Grand potential of free fermions on the stacked Shastry–Sutherland lattice at T = 1

The infinite stacked Shastry–Sutherland lattice has sites A, B, C and D in each cell (r₁,r₂,r₃). The bonds are A–A(0,0,1), A–B, A–B(1,0,0), A–C, A–C(0,−1,0), A–D(1,−1,0), B–B(0,0,1), B–C, B–D, B–D(0,−1,0), C–C(0,0,1), C–D, C–D(1,0,0), D–D(0,0,1) and their translates, where a bare letter means cell 0. Spinless fermions hop with the one-particle matrix h, whose elements are −1 on every bond, at zero chemical potential. With Boltzmann's constant 1, bound W = −T ln 2 − Ω, where Ω is the grand potential per site.

Bounds are rounded outwards (lower ones down, upper ones up), and the gaps between them come from the printed numbers.

Over h's eigenvalues ε, Ω = ⟨ε⟩/2 − T⟨ln 2cosh(ε/2T)⟩. So W is the mean of g(x) = ln cosh((1/2)√x) over the spectrum of x = h². As a sum of T ln(1 + x/ν²) over Matsubara frequencies ν, g has derivatives of alternating sign. The largest absolute row sum of h is 7, so x ≤ 49.

Summing the squares in a row of hᵏ gives the diagonal of h²ᵏ.
h²: 7×1² = 7; h⁴: 7² + 14×2² + 14×1² = 119; h⁶: 2×18² + 4×17² + 15² + 9×6² + 6×4² + 42×3² + 5×2² + 10×1² = 2857; h⁸: 119² + 60² + 10×56² + 54² + 2×48² + 4×38² + 6×34² + 4×32² + 2×24² + 12×16² + 24×12² + 20×8² + 30×6² + 34×4² + 9×2² + 6×1² = 84079.

For k = 0, 1, …, the moments mₖ = ⟨xᵏ⟩ begin 1, 7, 119, 2857, 84079, 2813777, 102321749, 3932019483. The means of (49 − x)xᵏ begin 42, 224, 2974, 55914, 1306094, 35553324.

A Gauss, Radau or Lobatto rule replaces the spectrum by a few weighted nodes with the same moments up to order K, fixing none, one or both ends of x's range as nodes. The others are the roots of a polynomial that is orthogonal under the weight which vanishes at those ends. The rule integrates a Hermite interpolant of g, whose remainder has one sign, so rules with a node at 0 give lower bounds and the others upper bounds.
K = 1: Lobatto gives (6/7) g(0) + (1/7) g(49), so W ≥ 0.401.
   Gauss gives g(7), so W ≤ 0.699.
K = 2: Radau gives (10/17) g(0) + (7/17) g(17), so W ≥ 0.570.
   Radau gives (126/131) g(16/3) + (5/131) g(49) ≈ 0.5350 + 0.1072, so W ≤ 0.643.
K = 3: Lobatto gives 0.5128 g(0) + 0.4723 g(1487/112) + 0.01489 g(49) ≈ 0 + 0.545 + 0.042, so W ≥ 0.587.
   Gauss, from the roots of 35x² − 1012x + 2919, gives 0.83268 g(3.2496) + 0.16732 g(25.665) ≈ 0.3004 + 0.3089, so W ≤ 0.610.
K = 4: Radau, from the roots of 2919x² − 124285x + 921476, gives 0.4328 g(0) + 0.49993 g(9.5613) + 0.067239 g(33.017) ≈ 0 + 0.44860 + 0.14679, so W ≥ 0.5953.
   Radau, from the roots of 18683x² − 420553x + 920015, gives 0.75480 g(2.4555) + 0.237273 g(20.0544) + 0.007923 g(49) ≈ 0.21125 + 0.36949 + 0.02225, so W ≤ 0.6030.
K = 5: Lobatto, from the roots of 184003x² − 6313841x + 37897408, gives 0.3902 g(0) + 0.49467 g(7.7549) + 0.11037 g(26.559) + 0.004749 g(49) ≈ 0 + 0.3755 + 0.2085 + 0.0133, so W ≥ 0.5973.
   Gauss, from the roots of 199421x³ − 10866915x² + 131653404x − 198156740, gives 0.6637 g(1.750) + 0.30228 g(15.077) + 0.03401 g(37.67) ≈ 0.1357 + 0.3835 + 0.0809, so W ≤ 0.6001.

Gaps are relative to the last row's midpoint, W ≈ 0.599, and some odd K are skipped.
K | W ≥ | W ≤ | gap/W
6 | 0.59834 | 0.59932 | 0.16%
7 | 0.59860 | 0.59896 | 0.060%
8 | 0.59872 | 0.59886 | 0.023%
10 | 0.598780 | 0.598800 | 0.0033%
12 | 0.5987878 | 0.5987908 | 0.00050%
14 | 0.59878905 | 0.59878950 | 7.5×10⁻⁵%
These rules and 14 exact moments took 0.7 s. The high-temperature series begins 7/8 − 119/192 + 2857/2880 − 1429343/645120 ≈ −0.9684, with growing terms from the second on. Over a range of T, K = 8 gives:
T | W ≥ | W ≤
4 | 0.209918 | 0.209919
2 | 0.380475 | 0.380476
1 | 0.59872 | 0.59886
1/2 | 0.7908 | 0.7958
1/4 | 0.910 | 0.936

Now reverse the hopping's sign on the B–B(0,0,1) bonds.
At A and D, h²: 7×1² = 7; h⁴: 7² + 10×2² + 14×1² = 103; h⁶: 2×17² + 15² + 2×14² + 2×13² + 6² + 14×4² + 22×3² + 5×2² + 30×1² = 2041.
At B, h²: 7×1² = 7; h⁴: 7² + 4×2² + 14×1² = 79; h⁶: 4×13² + 11² + 2×8² + 6² + 6×4² + 8×3² + 13×2² + 44×1² = 1225.
At C, h²: 7×1² = 7; h⁴: 7² + 12×2² + 14×1² = 111; h⁶: 4×17² + 2×16² + 11² + 6² + 6×4² + 32×3² + 13×2² + 20×1² = 2281.
The moments become 1, 7, 99, 1897, 44247, 1176937, …, first differing at m₂. With the same K for both models, it takes K = 3 to prove that this lowers Ω, by W ≥ 0.6104 against the old bound to more digits, W ≤ 0.6094.